The low levels of Li₂HeH₄¹¹⁺ as a piece of the body-centred cubic lattice

Nuclei 1–7, of charges 3, 1, 1, 2, 1, 1, 3, are fixed at (0,0,1), (1,1,0), (1,1,2), (2,2,1), (3,1,2), (3,3,2) and (4,2,3), in units of 0.5/√3. An electron in ℝ³, at distances r₁, …, r₇ from them, has H = −½Δ − 3/r₁ − 1/r₂ − 1/r₃ − 2/r₄ − 1/r₅ − 1/r₆ − 3/r₇ in atomic units. Which levels lie below −8.82, and in what order?

Bounds are rounded outwards (lower ones down, upper ones up). Gaps come from the printed bounds.

The point group C₂ makes the sites within {1,7}, {2,6} and {3,5} equivalent. Its 2 symmetry sectors are named here by a function that belongs to each, about the centroid, (s) being the invariant one. The second level of (s) is called 2(s). One s orbital on each of the 7 sites spans 4×(s) and 3×(x), and the 21 p orbitals span 10×(s) and 11×(x).

The table gives the distances Rᵢⱼ and, from their unrounded values, the potential of the other charges Zⱼ and ⟨H⟩ (rounded up) in each nucleus's own 1s orbital.
site | to 1 | to 2 | to 3 | to 4 | to 5 | to 6 | to 7 | Σ Zⱼ/Rᵢⱼ | 1s energy
1 | 0 | 0.5 | 0.5 | 0.816 | 0.957 | 1.26 | 1.41 | 10.4 | −14.3
2 | 0.5 | 0 | 0.577 | 0.5 | 0.816 | 1 | 1.26 | 16.3 | −9.32
3 | 0.5 | 0.577 | 0 | 0.5 | 0.577 | 0.816 | 0.957 | 17.8 | −9.74
4 | 0.816 | 0.5 | 0.5 | 0 | 0.5 | 0.5 | 0.816 | 15.3 | −14.4

By Birman–Schwinger, the levels below −(4.2)²/2 are as many as the eigenvalues above 4.2 of Σ ZᵢPᵢₙ/n, where Zᵢ is site i's charge and Pᵢₙ projects on its shell n of Sturmians (hydrogen orbitals with exponent 4.2) in the inner product of −½Δ + 8.82. Past shell N, replacing 1/n by 0 can only lower that count, and by 1/(N+1) only raise it. The larger count is finite once 12/(N+1) < 4.2, from N = 2 on. Interval arithmetic gives these numbers of levels in each sector, and of states in all:
N | (s) | (x) | states | time
2 | 1–9 | 0–8 | 1–17 | 20 ms
3 | 2–3 | 1–3 | 3–6 | 30 ms
4 | 2–3 | 2 | 4–5 | 50 ms
6 | 3 | 2 | 5 | 0.2 s
So exactly 5 states, not counting spin, lie below −8.82.

Moving the exponent from 4.2 until a count changes encloses each level E.
level | N=4 (0.3 s) | N=6 (0.7 s) | N=9 (7.2 s) | functions | last gap/(−E)
1(s) | [−17.62, −16.78] | [−17.46, −17.28] | [−17.419, −17.368] | 1000 | 0.3%
2(s) | [−12.5, −10.4] | [−11.93, −11.34] | [−11.79, −11.62] | 1000 | 1%
3(s) | [−10.4, −8.2] | [−10.07, −9.70] | [−10.003, −9.922] | 1000 | 0.8%
1(x) | [−15.3, −12.9] | [−14.84, −14.31] | [−14.72, −14.57] | 995 | 1%
2(x) | [−10.21, −9.61] | [−10.118, −10.029] | [−10.104, −10.090] | 995 | 0.1%
Of 6 pairs of levels in different sectors, these columns order 5, 5 and 6. N = 9 proves 1(s) < 1(x) < 2(s) < 2(x) < 3(s).

The first excitation, to 1(x), costs between 2.64 and 2.85.

With all lengths times 2, N = 9 gives 1(s) in [−10.48, −10.24], 1(x) in [−10.15, −9.65], 2(s) in [−9.33, −8.87], 2(x) in [−7.08, −6.85] and 3(s) in [−7.275, −7.183]. So on the way 2(x) crosses 3(s).